A wire network of eight cells at flux 1/12 per square

· · · 1 2 ·
3 4 5 6 7 8
6 6 6 6 7 ·

Equal digits mark the unit squares of one cell, and thin wires follow the cells' outlines. With f = 1/12 flux quanta per square, bound the lowest eigenvalue λ of (−i d/ds − a)², where a is the vector potential along a wire and junctions are Kirchhoff. In a superconductor, λ sets the Little–Parks shift of Tc.

Bounds are rounded outwards (lower ones down, upper ones up). Percentages come from the printed bounds.

From the picture's lower left corner, the junctions are at A(4, 3), B(1, 2), C(2, 2), D(3, 2), E(4, 2), F(5, 2), G(0, 1), H(1, 1), I(2, 1), J(5, 1), K(4, 0). A ring of length P whose flux is δ from an integer costs at least (2πδ/P)². Share out each wire's kinetic energy among rings:

cells enclosed | wires | P | flux | level | share | share×level ≥
1 | AD AE DE | 4 | 1/12 | π²/576 | 1/5 | 0.0034
2 | AE AF EF | 4 | 1/12 | π²/576 | 1/2 | 0.0085
3 | BG BH GH | 4 | 1/12 | π²/576 | 1/5 | 0.0034
5 | CD CI DI | 4 | 1/12 | π²/576 | 1/2 | 0.0085
8 | FJ FJ′ | 4 | 1/12 | π²/576 | 7/10 | 0.0119
1, 2 | AD AF DE EF | 6 | 1/6 | π²/324 | 1/5 | 0.0060
1, 6 | AD AE DI EK GH GK HI | 14 | 1/2 | π²/196 | 1/10 | 0.0050
3, 4 | BC BG CI GH HI | 6 | 1/6 | π²/324 | 2/5 | 0.0121
3, 6 | BG BH DE DI EK GK HI | 14 | 1/2 | π²/196 | 1/10 | 0.0050
4, 5 | BC BH CD DI HI | 6 | 1/6 | π²/324 | 1/5 | 0.0060
6, 7 | DE DI EF FJ GH GK HI JK | 14 | 7/12 | 25π²/7056 | 1/10 | 0.0034
7, 8 | EF EK FJ′ JK | 8 | 1/4 | π²/256 | 1/5 | 0.0077
1, 2, 7 | AD AF DE EK FJ JK | 10 | 1/3 | π²/225 | 1/5 | 0.0087
2, 7, 8 | AE AF EK FJ′ JK | 10 | 1/3 | π²/225 | 1/10 | 0.0043
3, 5, 6 | BG BH CD CI DE EK GK HI | 14 | 7/12 | 25π²/7056 | 1/10 | 0.0034
4, 5, 6 | BC BH CD DE EK GH GK | 12 | 7/12 | 25π²/5184 | 1/10 | 0.0047
1, 4, 5, 6 | AD AE BC BH CD EK GH GK | 14 | 2/3 | π²/441 | 1/10 | 0.0022

No wire's shares may exceed 1 in all, and each wire collects share×level from every ring through it. The phase θ is for later.

wire | cells beside it | ℓ | θ = 2πf∫x dy | share used | cost per probability
AD | 1 | 2 | −π/2 | 4/5 | 0.0034 + 0.0060 + 0.0050 + 0.0087 + 0.0022 = 0.0253
AE | 1, 2 | 1 | −2π/3 | 1 | 0.0034 + 0.0085 + 0.0050 + 0.0043 + 0.0022 = 0.0234
AF | 2 | 2 | −5π/6 | 1 | 0.0085 + 0.0060 + 0.0087 + 0.0043 = 0.0275
BC | 4 | 1 | 0 | 4/5 | 0.0121 + 0.0060 + 0.0047 + 0.0022 = 0.0250
BG | 3 | 2 | 0 | 4/5 | 0.0034 + 0.0121 + 0.0050 + 0.0034 = 0.0239
BH | 3, 4 | 1 | −π/6 | 4/5 | 0.0034 + 0.0050 + 0.0060 + 0.0034 + 0.0047 + 0.0022 = 0.0247
CD | 5 | 1 | 0 | 1 | 0.0085 + 0.0060 + 0.0034 + 0.0047 + 0.0022 = 0.0248
CI | 4, 5 | 1 | −π/3 | 1 | 0.0085 + 0.0121 + 0.0034 = 0.0240
DE | 1, 6 | 1 | 0 | 1 | 0.0034 + 0.0060 + 0.0050 + 0.0034 + 0.0087 + 0.0034 + 0.0047 = 0.0346
DI | 5, 6 | 2 | −π/2 | 1 | 0.0085 + 0.0050 + 0.0050 + 0.0060 + 0.0034 = 0.0279
EF | 2, 7 | 1 | 0 | 1 | 0.0085 + 0.0060 + 0.0034 + 0.0077 = 0.0256
EK | 6, 7 | 2 | −4π/3 | 1 | 0.0050 + 0.0050 + 0.0077 + 0.0087 + 0.0043 + 0.0034 + 0.0047 + 0.0022 = 0.0410
FJ | 7, 8 | 1 | −5π/6 | 1 | 0.0119 + 0.0034 + 0.0087 = 0.0240
FJ′ | 8 | 3 | −π | 1 | 0.0119 + 0.0077 + 0.0043 = 0.0239
GH | 3, 6 | 1 | 0 | 1 | 0.0034 + 0.0050 + 0.0121 + 0.0034 + 0.0047 + 0.0022 = 0.0308
GK | 6 | 5 | 0 | 3/5 | 0.0050 + 0.0050 + 0.0034 + 0.0034 + 0.0047 + 0.0022 = 0.0237
HI | 4, 6 | 1 | 0 | 1 | 0.0050 + 0.0121 + 0.0050 + 0.0060 + 0.0034 + 0.0034 = 0.0349
JK | 7 | 2 | −5π/6 | 3/5 | 0.0034 + 0.0077 + 0.0087 + 0.0043 = 0.0241

The cheapest wire bounds the whole, so λ ≥ 0.0234, set by AE. From above, London's trial state has constant modulus. If its phase winds (0, 0, 0, 0, 0, 1, 0, 0) times around the cells, its loop currents 2πj obey Kirchhoff's equations, with lengths as resistances and winding − flux as the source:

4j₁ − j₂ − j₆ = −1/12
−j₁ + 4j₂ − j₇ = −1/12
4j₃ − j₄ − j₆ = −1/12
−j₃ + 4j₄ − j₅ − j₆ = −1/12
−j₄ + 4j₅ − 2j₆ = −1/12
−j₁ − j₃ − j₄ − 2j₅ + 12j₆ − 2j₇ = 1 − 5/12
−j₂ − 2j₆ + 6j₇ − j₈ = −1/6
−j₇ + 4j₈ = −1/12

Thus j ≈ (−0.0188476, −0.0316315, −0.0149216, −0.0159271, −0.0050280, 0.0395743, −0.0243449, −0.0269195), and Σj×(right side) ≈ 0.0365821. Times 4π², over the total length 30, this gives λ ≤ 0.04815. The windings (0, 0, 0, 0, 0, 0, 0, 0) give the next-lowest value, 0.09303.

Solving on each wire gives an exact count. The levels below k² number Σ⌊kℓ/π⌋ plus the negative pivots of the Hermitian matrix with diagonal Σ cot kℓ and off-diagonals −Σexp(iθ)/sin kℓ.

Here every kℓ is below π, so only the pivots count.

k | pivots, A to K | count
0.2152 | 8.93, 11.3, 11.8, 11.0, 10.4, 8.46, 6.68, 6.45, 1.59, 2.55, 0.00029 | 0
0.2153 | 8.93, 11.3, 11.8, 11.0, 10.4, 8.46, 6.68, 6.44, 1.59, 2.55, −0.0076 | 1

The count gives 0.046311 ≤ λ ≤ 0.046355. The rings reach 50% of that upper bound, and London's exceeds it by 3.9%.

The three methods at this and other fields:

flux f | rings' bound, best shares | λ | London's bound | windings
1/16 | 0.0216 | 0.0418 to 0.0419 | 0.0524 | (0, 0, 0, 0, 0, 0, 0, 0)
1/12 | 0.0245 | 0.046311 to 0.046355 | 0.0482 | (0, 0, 0, 0, 0, 1, 0, 0)
1/8 | 0.0385 | 0.0633 to 0.0634 | 0.0675 | (0, 0, 0, 0, 0, 1, 0, 0)
3/16 | 0.0567 | 0.122 to 0.123 | 0.161 | (0, 0, 0, 0, 0, 1, 1, 0)
1/4 | 0.0606 | 0.137 to 0.138 | 0.227 | (0, 0, 0, 0, 0, 2, 1, 0)
3/8 | 0.0375 | 0.142 to 0.143 | 0.335 | (0, 0, 0, 1, 0, 2, 1, 0)
1/2 | 0.0618 | 0.148 to 0.149 | 0.405 | (0, 1, 0, 1, 0, 3, 1, 0)